A gap from dropping squares of the density: 3 electrons in 4 orbitals of the radical [BH2][Al][F]

The radical AlBFH₂ (SMILES [BH2][Al][F]). Bond lengths in Å: B–Al 1.95. We keep 3 electrons in 4 localized ROHF/cc-pVDZ orbitals of the doublet, and freeze the other 26. Filled in the mean field: 1 = σ(B–Al). Half filled: 2 = π(B–Al). Empty: 3 = π*(B–Al), 4 = σ*(B–Al).
H = Σ h_pq E_pq + ½ Σ (pq|rs) (E_pq E_rs − δ_qr E_ps), where E_pq = a†_p↑ a_q↑ + a†_p↓ a_q↓. It is defined by these rounded integrals, in millihartree, with h_pq = h_qp and (pq|rs) = (qp|rs) = (rs|pq). Any others are small, and are set to zero.
h11 = −1293, h22 = −912, h33 = −704, h44 = −697, h12 = −22, h13 = 28, h14 = −72, h23 = −49, h24 = −23, h34 = 31
(11|11) = 460, (11|22) = 346, (11|33) = 320, (11|44) = 413, (22|22) = 327, (22|33) = 304, (22|44) = 334, (33|33) = 313, (33|44) = 322, (44|44) = 424
(12|12) = 54, (13|13) = 22, (14|14) = 84, (23|23) = 79, (24|24) = 21, (34|34) = 30
(11|12) = 12, (11|13) = −17, (11|14) = 36, (11|23) = 19, (11|24) = 17, (11|34) = −12, (22|12) = 10, (22|14) = 35, (22|23) = 41, (22|24) = 17, (22|34) = −12, (33|12) = −3, (33|13) = 2, (33|14) = 26, (33|23) = 25, (33|24) = 10, (33|34) = −15, (44|12) = 22, (44|13) = −22, (44|14) = 70, (44|23) = 53, (44|24) = 13, (44|34) = −15
(12|13) = −11, (12|14) = 10, (12|23) = 23, (12|24) = −1, (12|34) = 28, (13|14) = −6, (13|23) = −11, (13|24) = 16, (13|34) = −3, (14|23) = 58, (14|24) = 11, (14|34) = −20, (23|24) = 2, (23|34) = −9, (24|34) = −1

The aim is a proved window on the lowest doublet level, with a gap that comes from an operator below H whose levels can be written down. The exact low levels and their states were computed first, by diagonalization. No proof relies on them, but they were used to pose the problem, and help to choose where to start, which bounds to try or keep and when to stop. A ket such as |uud0⟩ is the normalized, spin-adapted configuration with those occupations n1, n2, …, where u and d are single electrons that raise and lower the running spin by ½ (Condon–Shortley phases, creators in orbital order). Numbers are shown rounded, so 0.00 need not be exactly zero, and bounds are rounded outwards. Any number whose inputs aren't all shown comes from unrounded values, and a list of the lowest or largest may stop within a tie.

Setting up
E₁ ≤ E₂ ≤ … are the levels of H on the 20 doublet configurations of 3 electrons.
Measure energies from ⟨2u00|H|2u00⟩ = 2h11 + h22 + (11|11) + 2(11|22) − (12|12) = −2·1293 − 912 + 460 + 2·346 − 54 = −2400. The mean field of |2u00⟩, F_pq = h_pq + Σ_r n_r [(pq|rr) − ½(pr|rq)], has F11 = −514, F22 = −110.5, F33 = 178.5, F44 = 368.5, F23 = 20.5 and F24 = 9.5, with the rest at most 5 in size.
The lowest diagonal energies:
  |2u00⟩ at 0
  ⟨20u0|H|20u0⟩ = F33 − F22 + ½(22|22) − (22|33) + ½(23|23) = 178.5 + 110.5 + ½·327 − 304 + ½·79 = 188 (π → π*)
  ⟨u200|H|u200⟩ = F22 − F11 + ½(22|22) − (11|22) + ½(12|12) = −110.5 + 514 + ½·327 − 346 + ½·54 = 248 (σ → π)
  |200u⟩ at 319

A trial state for E₁
Let ψ be the normalized lowest state in a trial space of selected configurations, with the mean μ (an upper bound), the residual r = (H − μ)ψ and the variance σ² = |r|². Select |2u00⟩. Then μ = 0.0 and σ² = 14300. Adding a configuration f, with residual r and Δ = H_ff − μ, should lower μ by the second-order gain √(Δ²/4 + r²) − Δ/2 ≈ r²/Δ. Each addition cancels its share of σ², but brings new residuals.
Candidates to add:
  |udu0⟩: r = 25, Δ = 464.5, gain 1.3, share 4%
  |u0ud⟩ (σ π → π* σ*): r = −71, Δ = 796, gain 6.3, share 35%
  |0u20⟩: r = 22, Δ = 922, gain 0.52, share 3%
  |0u02⟩ (σ² → σ*²): r = 84, Δ = 1165, gain 6.0, share 49%
Add |udu0⟩, |u0ud⟩ and |0u02⟩, the best three of these for μ. Then μ = −12.87 and σ² = 1520. If the first level is E and the second is at least β > μ, then ⟨(H − E)(H − β)⟩ ≥ 0 gives Temple's bound E ≥ μ − σ²/(β − μ), whose last term is the loss.

Dropping every square
For any occupations ν, put ρ_pp = n_p − ν_p and, for p < q, ρ_pq = E_pq + E_qp. With a and b running over these pairs, H = c + Σ u_a ρ_a + W, where W = ½ Σ (a|b) ρ_a ρ_b and u_pq = h_pq + Σ_r [ν_r (pq|rr) − ½(pr|rq)]. Any part of W with a positive definite matrix is a sum of squares and can be dropped, as in Onsager's argument.
Take ν from |2u00⟩, so that u_pq = F_pq + ½ Σ_r (ν_r − 1)(pr|rq):
  u11 = −514 + ½(460 − 22 − 84) = −337
  u22 = −110.5 + ½(54 − 79 − 21) = −133.5
  u33 = 178.5 + ½(22 − 313 − 30) = 18
  u44 = 368.5 + ½(84 − 30 − 424) = 183.5
  u12 = 1, u14 = −16, u23 = 3, u24 = 12.5, u34 = 12
There W has the mean ½ Σ (pq|pq)⟨ρ_pq²⟩ = ½·54 + 22 + 84 + ½·79 + ½·21 = 183, so c = −183. The matrix (a|b) is positive definite, by an exact check, so W ≥ 0. That leaves the one-electron operator 624.5 + Σ u_pq E_pq. Rotating the orbitals to diagonalize u turns its diagonal into −337.5, −134.0, 17.2 and 185.4. The lowest fillings in this sector:
  2100, one doublet: 624.5 − 2·337.5 − 134.0 = −184.5
  2010, one doublet: −184.5 + 134.0 + 17.2 = −33.3
  1200, one doublet: −184.5 + 337.5 − 134.0 = 19.0
So E₁ ≥ −185 and E₂ ≥ −34. With β = −34, which isn't above μ, there's no bound yet.

Keeping squares within bonds
To keep more, split the orbitals into pieces, and keep back from W some squares within single pieces. Borrow ½ε ρ_pq² for each pair across pieces, with ε the least whole number that makes the rest positive definite given Σ ρ_pp = 0. For such a pair u ρ_pq − ½ε ρ_pq² ≥ −(|u| + ε) m, where m can be n_p + n_q, 2 or 4 − n_p − n_q, and we take these for ν_p + ν_q below, at and above 2. What remains is a sum of independent pieces, whose levels add.
The pieces are (1,4), orbital 2 and orbital 3. With nothing kept, ε = 0 and level 2 is β = −50, with no electrons in orbital 2 and one electron in orbital 3. Each round scans a grid of multiples for each square, and a grid of changes to all of them at once. Each row is the best of one scan.
Changing these multiples of squares, with any others as they were (a negative one is borrowed):
  10(ρ14 + 0.2(ρ44 − ρ11))²: ε = 1, β = −35
  −25(ρ11 + ρ44)²: ε = 0, β = −50
  −10ρ22²: ε = 0, β = −60
  −10ρ33²: ε = 0, β = −60
Keep 10(ρ14 + 0.2(ρ44 − ρ11))². Level 2 then has no electrons in orbital 2 and one electron in orbital 3. Another round finds nothing worth keeping.
Keeping 10(ρ14 + 0.2(ρ44 − ρ11))², an exact check allows ε = 1. The pairs across pieces take c to −204.5 and the u_pp to −335, −149, 1 and 157. Each piece's levels, for 0, 1, 2, … electrons:
  (1,4): 672; 345, 841; singlets 19, 534, 1011 and triplet 494; 167, 663; 316
  orbital 2: 149; 0; −149
  orbital 3: 0; 1; 2
The lowest sums that can be a doublet:
  nothing excited: −204.5 + 19 + 0 + 0 = −185.5
  no electrons in orbital 2 and one electron in orbital 3: −204.5 + 19 + 149 + 1 = −35.5
  one electron in (1,4) and two electrons in orbital 2: −204.5 + 345.3 − 149 + 0 = −8.2
So E₁ ≥ −186 and E₂ ≥ −36. With β = −36, which isn't above μ, there's no bound yet.

Keeping the Coulomb terms
For a diagonal bound, keep back C = ½κ Σ (pp|qq) ρ_pp ρ_qq − ½η Σ ρ_pp² from W, and borrow ½ε ρ_pq² for each p < q, with ε large enough that the rest is positive definite given Σ ρ_pp = 0. Since ρ_pq is at most m = 2 − |n_p + n_q − 2| in size, H is at least the diagonal B = c + Σ u_pp ρ_pp + C − Σ |u_pq| m − ½ε Σ m². Scan 21 pairs of κ and η. With β for level 2 of B, these rows have the best pair and some others:
  κ = 0 and η = 0: ε = 0, β = −80.5
  κ = 0.5 and η = 0: ε = 32.5, β = −251
  κ = 0.8 and η = 0: ε = 293.5, β = −2025
  κ = 1 and η = 5: ε = 298.5, β = −2054
  κ = 1 and η = 10: ε = 96, β = −602.5
  κ = 1 and η = 20: ε = 21.5, β = −203
  κ = 1 and η = 40: ε = 3.5, β = −124
With κ = 0 and η = 0, an exact check allows ε = 0, and B is lowest in this sector for these occupations:
  2100, one doublet: −183 + 0 + 0 − 48.5 + 0 = −231.5
  2010, one doublet: −183 + 151.5 + 0 − 49 + 0 = −80.5
  1200, one doublet: −183 + 203.5 + 0 − 48 + 0 = −27.5
So E₁ ≥ −232 and E₂ ≥ −81. With β = −81, which isn't above μ, there's no bound yet.

Giving the squares back to the lowest configurations
On |2u00⟩, |20u0⟩ and |u200⟩, B is −231.5, −80.5 and −27.5, whereas H_ff is 0, 188 and 248. On the rest, B ≥ 91. Of four such sets of lowest configurations that were tried, this one best combines a wide gap with a small matrix.
Let i and j run over a model space, and on the span of the other configurations let H be at least a diagonal matrix with entries b_f > e. Completing the square in their amplitudes folds them into the effective Hamiltonian M_ij = H_ij − Σ_f H_if H_fj/(b_f − e) (Löwdin's partitioning). As H − e has no more negative eigenvalues than M − e, and M falls as e rises, level k is at least the lesser of e and M's k-th eigenvalue.
Fold into |2u00⟩, |20u0⟩ and |u200⟩, with b_f = B_f and e = 85. This e is a round value near the best one, which was found numerically. The largest terms:
  |200u⟩: couplings 1, 13, 1; H_ff = 319, b_f − e = 6.5
  |udu0⟩: couplings 25, −11, −23; H_ff = 464.5, b_f − e = 38.5
  |uu0d⟩: couplings 1.2, −71, 13; H_ff = 589.5, b_f − e = 178.5
  |u020⟩: couplings 11, −13, 79; H_ff = 630, b_f − e = 191.5
  |u0ud⟩: couplings −71, 12, 2.4; H_ff = 796, b_f − e = 331.5
Then:
  M11 = 0 − 25²/38.5 − 71²/331.5 − 84²/700.5 − … = −50
  M22 = 188 − 71²/178.5 − 13²/6.5 − 54²/248.5 − … = 103
  M33 = 248 − 79²/191.5 − 23²/38.5 − 71²/535.5 − … = 184
  M13 = 0 + 25·23/38.5 + 13·13/38.5 − 11·79/191.5 + … = 16
  M12 = 0 + 25·11/38.5 + 13·13/38.5 + 71·12/331.5 + … = 11
M's lower triangle:
  |2u00⟩: −50
  |20u0⟩: 11, 103
  |u200⟩: 16, −27, 184
Its eigenvalues are −52, 96 and 193. So E₂ ≥ 85. With β = 85, E₁ ≥ −12.87 − 1521/97.9 = −28.5.

Improving the trial state for E₁
Candidates to add:
  |uud0⟩ (σ → π*): r = −0.993·13.5 + 0.047·49 − 0.068·24 − 0.083·12 = −13.7, Δ = 470, gain 0.40, share 12%
  |uu0d⟩: r = 0.0677·41.64 + 0.0834·33.5 + 0.993·1.225 + 0.0474·6.9 = 7.16, Δ = 602, gain 0.085, share 3%
  |u020⟩: r = 0.993·11 − 0.047·11 + 0.083·4.9 = 10.8, Δ = 643, gain 0.18, share 8%
  |u0du⟩: r = −0.993·18.4 + 0.068·61 + 0.083·47 + 0.047·16 = −9.5, Δ = 739, gain 0.12, share 6%
  |u002⟩: r = −0.993·11 + 0.083·12 − 0.068·11 − 0.047·0.71 = −10.7, Δ = 892, gain 0.13, share 7.5%
  |02u0⟩ (σ² → π π*): r = 0.993·11 + 0.047·13 + 0.083·1.2 − 0.068 = 11.6, Δ = 741, gain 0.18, share 9%
  |020u⟩: r = −0.993·10 + 0.068·7 + 0.047·1.4 = −9.4, Δ = 866, gain 0.10, share 6%
  |0u20⟩ (σ² → π*²): r = 0.993·22 + 0.0834·34.3 − 0.0677·30 + 0.0474·37.5 = 24.5, Δ = 935, gain 0.64, share 39%
  |00u2⟩: r = −0.068·58 − 0.083·33 − 0.047·15.6 = −7.42, Δ = 1353, gain 0.041, share 4%
Add all but |uu0d⟩ and |020u⟩, the best seven of these for the window. Then μ = −14.60 and σ² = 169. So E₁ ≥ −14.60 − 169/99.6 = −16.30. Choosing by gain gives μ = −14.613, σ² = 194, E₁ ≥ −16.57.

Result
The states that were shown but not kept give E₁ ≤ −14.61. So E₁ lies in [−16.3, −14.61], a window of 1.69. Diagonalization gives E₁ = −14.864 and E₂ = 156 (computed).
Temple's loss with each β, for the states with σ² = 1520 and 169:
  no squares kept, β = −34: no bound
  squares within bonds, β = −36: no bound
  Coulomb terms, β = −81: no bound
  folding, β = 85: 16 and 1.7
  the exact E₂, β = 156: 9.0 and 0.99

A second case: 4 electrons in a triplet, with the same Hamiltonian

The aim is a proved window on the lowest triplet level, with a gap that comes from an operator below H whose levels can be written down. Again the exact levels and states were used to pose the problem, and help to choose where to start, which bounds to try or keep and when to stop.

Setting up
E₁ ≤ E₂ ≤ … are the levels of H on the 15 triplet configurations of 4 electrons.
Measure energies from ⟨2uu0|H|2uu0⟩ = 2h11 + h22 + h33 + (11|11) + 2(11|22) + 2(11|33) + (22|33) − (12|12) − (13|13) − (23|23) = −2·1293 − 912 − 704 + 460 + 2·346 + 2·320 + 304 − 54 − 22 − 79 = −2261. The mean field of |2uu0⟩ has F11 = −205, F22 = 154, F33 = 335, F44 = 675.5, F14 = 27, F23 = 33 and F24 = 24, with the rest at most 7.5 in size.
The lowest diagonal energies:
  |2uu0⟩ at 0
  ⟨2u0u|H|2u0u⟩ = F44 − F33 + ½(33|33) − (33|44) + ½(23|23) − ½(24|24) + ½(34|34) = 675.5 − 335 + ½·313 − 322 + ½·79 − ½·21 + ½·30 = 219 (π* → σ*)
  ⟨u2u0|H|u2u0⟩ = F22 − F11 + ½(22|22) − (11|22) + ½(12|12) − ½(13|13) + ½(23|23) = 154 + 205 + ½·327 − 346 + ½·54 − ½·22 + ½·79 = 232 (σ → π)
  ⟨20uu|H|20uu⟩ = F44 − F22 + ½(22|22) − (22|44) + ½(23|23) + ½(24|24) − ½(34|34) = 675.5 − 154 + ½·327 − 334 + ½·79 + ½·21 − ½·30 = 386 (π → σ*)

A trial state for E₁
Select |2uu0⟩. Then μ = 0.0 and σ² = 10800.
Candidates to add:
  |20uu⟩: r = −20, Δ = 386, gain 1.0, share 4%
  |u20u⟩: r = −28, Δ = 388, gain 2.0, share 7%
  |uu20⟩: r = 13, Δ = 400, gain 0.42, share 2%
  |uuud⟩: r = 29, Δ = 584, gain 1.4, share 8%
  |uduu⟩: r = 21.2, Δ = 615, gain 0.73, share 4%
  |uu02⟩: r = −20, Δ = 767, gain 0.52, share 4%
  |0uu2⟩ (σ² → σ*²): r = 84, Δ = 1161, gain 6.0, share 65%
Add all but |uduu⟩ and |uu02⟩, the best five of these for μ. Then μ = −10.8 and σ² = 1710. Choosing by gain gives μ = −10.6, σ² = 1800.

Dropping every square
Take ν from |2uu0⟩, so that u_pq = F_pq + ½ Σ_r (ν_r − 1)(pr|rq):
  u11 = −205 + ½(460 − 84) = −17
  u22 = 154 + ½(54 − 21) = 170.5
  u33 = 335 + ½(22 − 30) = 331
  u44 = 675.5 + ½(84 − 424) = 505.5
  u12 = −2, u13 = 2, u14 = 10, u23 = 28, u24 = 22.5, u34 = −3
There W has the mean ½ Σ (pq|pq)⟨ρ_pq²⟩ = ½·54 + ½·22 + 84 + ½·21 + ½·30 = 147.5, so c = −147.5. The matrix (a|b) is positive definite, by an exact check, so W ≥ 0. That leaves the one-electron operator −615 + Σ u_pq E_pq. Rotating the orbitals to diagonalize u turns its diagonal into −17.2, 164.3, 335.7 and 507.2. The lowest fillings in this sector:
  2110, one triplet: −615 − 2·17.2 + 164.3 + 335.7 = −149.4
  2101, one triplet: −149.44 − 335.75 + 507.2 = 22.0
  1210, one triplet: −149.4 + 17.2 + 164.3 = 32.1
So E₁ ≥ −150 and E₂ ≥ 22. With β = 22, E₁ ≥ −10.8 − 1710/32.8 = −63.

Keeping the Coulomb terms
Scan 21 pairs of κ and η. With β for level 2 of B, these rows have the best pair and some others:
  κ = 0 and η = 0: ε = 0, β = −65
  κ = 0.5 and η = 5: ε = 3, β = −65
  κ = 0.5 and η = 10: ε = 2, β = −64
  κ = 0.5 and η = 20: ε = 0.5, β = −65
  κ = 0.5 and η = 40: ε = 0, β = −82
  κ = 0.8 and η = 10: ε = 16.5, β = −137
  κ = 1 and η = 10: ε = 96, β = −893
With κ = 0.5 and η = 10, an exact check allows ε = 2, and B is lowest in this sector for these occupations:
  2110, one triplet: −147.5 + 0 + 0 − 105.5 − 12 = −265
  2101, one triplet: −147.5 + 174.5 + 13.25 − 92 − 12 = −63.75
  1210, one triplet: −147.5 + 187.5 + 13.75 − 92 − 12 = −50.25
So E₁ ≥ −265 and E₂ ≥ −64. With β = −64, which isn't above μ, there's no bound yet.

Giving the squares back to the lowest configurations
On |2uu0⟩, |2u0u⟩, |u2u0⟩, |u20u⟩, |20uu⟩ and |uu20⟩, B is −265, −64, −50, 92.5, 114 and 139, whereas H_ff is 0, 219, 232, 388, 386 and 400. On the rest, B ≥ 220. Of five such sets of lowest configurations that were tried, this one best combines a wide gap with a small matrix.
Fold into |2uu0⟩, |2u0u⟩, |u2u0⟩, |u20u⟩, |20uu⟩ and |uu20⟩, with b_f = B_f and e = 145. This e is a round value near the best one, which was found numerically. The largest terms:
  |uuud⟩: couplings 29, −23, −24, 1.2, −13, −9.2; H_ff = 584, b_f − e = 75.5
  |uudu⟩: couplings 14, 5.3, −20, 79, 9.0, 1.6; H_ff = 593, b_f − e = 75.5
  |uduu⟩: couplings 21, 26, 7.1, −62, 13, −5.7; H_ff = 615, b_f − e = 75.5
  |uu02⟩: couplings −20, 69, 1, −24, 58, 30; H_ff = 767, b_f − e = 332
  |u02u⟩: couplings 16, 11, −2, 79, 9, 13; H_ff = 737, b_f − e = 282.5
  |u0u2⟩: couplings −11, 58, 21, −2, 60, 1; H_ff = 948, b_f − e = 478
  |02uu⟩: couplings 10, 11, −28, 3, 54, 58; H_ff = 831, b_f − e = 359
Then:
  M11 = 0 − 29²/75.5 − 84²/653 − 21²/75.5 − … = −33
  M22 = 219 − 69²/332 − 26²/75.5 − 23²/75.5 − … = 179
  M33 = 232 − 24²/75.5 − 58²/516 − 20²/75.5 − … = 209
  M44 = 388 − 79²/75.5 − 62²/75.5 − 79²/282.5 − … = 231
  M25 = 54 − 69·58/332 − 58·60/478 − 26·13/75.5 + … = 23
M's lower triangle:
  |2uu0⟩: −33
  |2u0u⟩: 3, 179.4
  |u2u0⟩: 16, −40.7, 209
  |u20u⟩: −34, −4, 26, 231
  |20uu⟩: −19, 23, −4, −21, 354
  |uu20⟩: 20, −12, −32, 2, −31, 384
Its lowest eigenvalues are −41, 147, 215, 250 and 345. So E₂ ≥ 145. With β = 145, E₁ ≥ −10.83 − 1710/155.8 = −21.9.
Keeping squares within bonds was also tried, and gives β = −78 (computed), so it isn't used.

Improving the trial state for E₁
Candidates to add:
  |uudu⟩: r = 0.992·14 + 0.076·79 − 0.071·22 − 0.039·21 + … = 17.82, Δ = 604, gain 0.53, share 19%
  |uduu⟩: r = 0.992·21 − 0.076·62 − 0.071·41 − 0.039·51 + … = 12.3, Δ = 626, gain 0.24, share 9%
  |uu02⟩: r = −0.992·20 + 0.054·58 − 0.076·24 − 0.071·19 + … = −20.79, Δ = 778, gain 0.555, share 25%
  |u02u⟩: r = 0.992·16 + 0.076·79 + 0.071·28 + 0.054·9 + … = 24, Δ = 748, gain 0.77, share 34%
  |u0u2⟩: r = −0.992·11 + 0.054·60 − 0.071·19 + 0.039·18 + … = −8.51, Δ = 959, gain 0.0755, share 4%
  |02uu⟩: r = 0.992·10 + 0.054·54 − 0.035·58 − 0.071·17 + … = 9.3, Δ = 842, gain 0.10, share 5%
Add all but |u0u2⟩ and |02uu⟩, the best four of these for the window. Then μ = −12.94 and σ² = 231. So E₁ ≥ −12.936 − 231.4/158 = −14.41. From here, aim for a window of at most 1 on E₁.
Candidates to add:
  |u2u0⟩: r = 6.3, Δ = 245, gain 0.16, share 17%
  |u0u2⟩: r = −7.1, Δ = 961, gain 0.0525, share 22%
  |02uu⟩: r = 9.5, Δ = 844, gain 0.11, share 39%
  |0u2u⟩: r = 7.1, Δ = 1026, gain 0.049, share 22%
This step's goal is to bring the window on E₁ below 0.92. Steps of one configuration were tried first, but the best falls short of that. Add |02uu⟩ and |0u2u⟩, the best two of these for the window. Then μ = −13.11 and σ² = 84.7. So E₁ ≥ −13.106 − 84.7/158 = −13.65. Choosing by gain gives μ = −13.22, σ² = 102, E₁ ≥ −13.87. Choosing by share gives μ = −13.10, σ² = 105.5, E₁ ≥ −13.77.

Result
The states that were shown but not kept give E₁ ≤ −13.22. So E₁ lies in [−13.65, −13.22], a window of 0.43. Diagonalization gives E₁ = −13.343 and E₂ = 172 (computed).
Temple's loss with each β, for the states with σ² = 1710 and 84.7:
  no squares kept, β = 22: 52 and 2.4
  Coulomb terms, β = −64: no bound
  folding, β = 145: 11 and 0.54
  the exact E₂, β = 172.4: 9.3 and 0.46